Two protons and six neutrons in the 0f7/2 shell with a delta force: bounds on the lowest I = 1, T = 2 level

Two protons and six neutrons occupy one j = 7/2 orbit, a finite basis of 16 states, as in the simplest model of ⁴⁸Ti on a ⁴⁰Ca core. In MeV,
H = −2 n₀ − 0.52 n₁ − 0.48 n₂ − 0.25 n₃ − 0.23 n₄ − 0.23 n₅ − 0.12 n₆ − 0.41 n₇,
where n_J counts the pairs of angular momentum J = 0, …, 7 (isospin 1 for even J, 0 for odd). The pair energies are those of an attractive contact force whose spin-triplet strength is 0.5 times its singlet strength, scaled and rounded. Bound E, the lowest of the two levels with total spin I = 1 and isospin T = 2.

Bounds are rounded outwards (lower ones down, upper ones up), and the certificate's collected terms down. Gaps and percentages come from the printed numbers.

⟨H⟩ depends only on the mean n_J ≥ 0, so minimizing it under any conditions that every state obeys bounds E from below. There are 8·7/2 = 28 pairs, so E ≥ 28·(−2) = −56. Written as a sum over pairs, T² fixes Y = n₀ + n₂ + n₄ + n₆ at T(T + 1)/2 + 3·8·6/8 = 21. Likewise I² fixes X = 2 n₁ + 6 n₂ + 12 n₃ + 20 n₄ + 30 n₅ + 42 n₆ + 56 n₇ at I(I + 1) + 8·6·j(j + 1) = 2 + 756 = 758. These sum rules give −28.49, at n₀ = 86/7, n₆ = 61/7 and n₇ = 7.

The square of the rank-k multipole operator (k = 2, …, 7) can't be negative. Recoupled into pairs, it is G_k = 8 + 2 Σ R_k(J) n_J ≥ 0, with R_k(J) = −8(−1)^J{7/2 7/2 J; 7/2 7/2 k} (a 6j symbol). The isovector one (k ≥ 1) is G′_k = 24 + 2 (Σ_(J even) − 3 Σ_(J odd)) R_k(J) n_J ≥ 0. The SO(5) quasi-spin Casimir gives n₀ = [(8 − v)(14 − v)/4 + t(t + 1) − 6]/8 at seniority v and reduced isospin t. State counting allows (v, t) = (4, 1), so n₀ = 3/4.

Of these 15 inequalities the minimum violates eight. Each step imposes the violated one that raises the bound most. Only the closest runners-up are named, and bounds come from the unrounded minima.
1. Imposing n₀ ≤ 3/4 gives E ≥ −11.65, at n₀ = 3/4, n₂ = 323/24, n₆ = 163/24 and n₇ = 7. In its place, G₇ (which was −17) would give −19.19, G₅ (which was −18) would give −20.22 and G₃ (which was −23) would give −20.31.
2. G₇ = 8 − (12870 n₀ − 10010 n₁ + 6006 n₂ − 2730 n₃ + 910 n₄ − 210 n₅ + 30 n₆ − 2 n₇)/6435 is −6.09 there. Imposing G₇ ≥ 0 gives E ≥ −10.76, at n₀ = 3/4, n₁ ≈ 2.07, n₂ ≈ 10.36, n₆ ≈ 9.89 and n₇ ≈ 4.93. In its place, G′₁ (which was −27) would give −10.79 and G₄ (which was −3.0) would give −11.28.
3. G₃ = 8 − (462 n₀ + 286 n₁ + 22 n₂ − 186 n₃ − 202 n₄ + 6 n₅ + 238 n₆ − 98 n₇)/231 is −5.1 there. Imposing G₃ ≥ 0 gives E ≥ −10.63, at n₀ = 3/4, n₁ ≈ 1.6441, n₂ ≈ 9.2283, n₄ ≈ 2.8864, n₆ ≈ 8.1353 and n₇ ≈ 5.3559. In its place, G₄ (which was −1.8) would give −10.66.
4. G′₁ = 24 − (126 n₀ − 354 n₁ + 102 n₂ − 234 n₃ + 46 n₄ − 18 n₅ − 42 n₆ + 294 n₇)/63 is −4.88 there. Imposing G′₁ ≥ 0 gives E ≥ −10.38, at n₀ = 3/4, n₁ = 2, n₂ = 295/36, n₄ = 163/44, n₆ ≈ 8.35 and n₇ = 5. In its place, G₆ (which was −0.065) would give −10.61.
5. G₆ = 8 + (858 n₀ − 286 n₁ − 286 n₂ + 442 n₃ − 286 n₄ + 106 n₅ − 22 n₆ + 2 n₇)/429 is −0.171 there. Imposing G₆ ≥ 0 gives E ≥ −10.37, at n₀ = 3/4, n₁ ≈ 1.93, n₂ ≈ 8.27, n₃ ≈ 0.0907, n₄ ≈ 3.59, n₆ ≈ 8.40 and n₇ ≈ 4.98.
Now all 15 hold, and G₇ is no longer tight. For a certificate, subtract the conditions with rounded multipliers, collect terms, and give all 28 pairs the lowest coefficient:
H ≥ H − 1.426 (3/4 − n₀) − 0.09264 G₃ − 0.05102 G′₁ − 0.0565 G₆ − 0.2706 (Y − 21) − 0.008201 (X − 758)
≥ 8.4118 − 0.6703 n₀ − 0.6708 n₁ − 0.6708 n₂ − 0.6708 n₃ − 0.6708 n₄ − 0.5022 n₅ − 0.6708 n₆ − 0.6708 n₇
≥ 8.4118 − 28·0.6708 ≥ −10.38. The unrounded certificate, which isn't printed, proves the stronger −10.37.
Leaving out one group at a time, the linear program falls to −12.89 without seniority, to −10.61 without the G′_k, to −10.56 without the odd-rank G_k and to −10.38 without the even-rank G_k.

Trial states in this sector bound E from above. One of greatest G₂, with n_J ≈ 0.75, 0.78, 4.98, 1.33, 7.12, 1.85, 8.15, 3.04, gives E ≤ −8.91. The best I = 1, T = 2 vector in 68 determinants (40 ms), with n_J ≈ 0.75, 0.74, 5.12, 1.27, 6.91, 2.00, 8.22, 2.99, gives E ≤ −8.92. The best vector's excess of 1.46 MeV over −10.38 comes from the certificate's terms (multiplier times value in the unrounded state), led by 0.05102·10.2 for G′₁ (36%), 0.09264·4.91 for G₃ (31%), 0.1686·2.00 for n₅ (23%) and 0.0565·2.38 for G₆ (9%). The other 1% is rounding.

For O of the form a†a†a† (T1) or a†a†a (T2), the three-body terms of O†O + OO† ≥ 0 cancel, which leaves 37 matrix conditions on the n_J, of size ≤ 8. Step 5 violates 19, above all T2 at rank 9/2 and isospin 1/2. That one implies 47 n₀ + 25 n₁ − 32 n₂ + 149 n₃ − 6 n₄ + 72 n₅ + 14 n₆ − 50 n₇ ≥ 0, where step 5 has −321, and this cut alone gives −9.68. With all 37, a minimum (uncertified) has n_J ≈ 0.75, 1.02, 6.58, 1.21, 5.04, 1.10, 8.63, 3.67.
conditions | E ≥ | gap | time
sum rules | −28.49 | 1041% | <1 ms
linear program | −10.37 | 77% | 1 ms
+ T1 | −9.66 | 39% | 20 ms
+ T2 | −9.45 | 28% | 40 ms
Gaps to the upper bound are shares of the 1.88 MeV spread of the pair energies. So −9.45 ≤ E ≤ −8.92 MeV, with the lower bound from the T2 row, whose own certificate isn't printed.

For 8 nucleons and I = 1, each isospin has its own value of Y, and so its own two lower bounds and upper bound:
T | levels | linear program | + T1, T2 | E ≤
0 | 3 | −11.03 | −10.18 | −9.00
1 | 11 | −12.42 | −11.80 | −10.84
2 | 2 | −10.37 | −9.45 | −8.92
3 | 1 | −9.25 | −8.65 | −7.73
This proves that T = 1 lies lowest, by at least 0.66 MeV.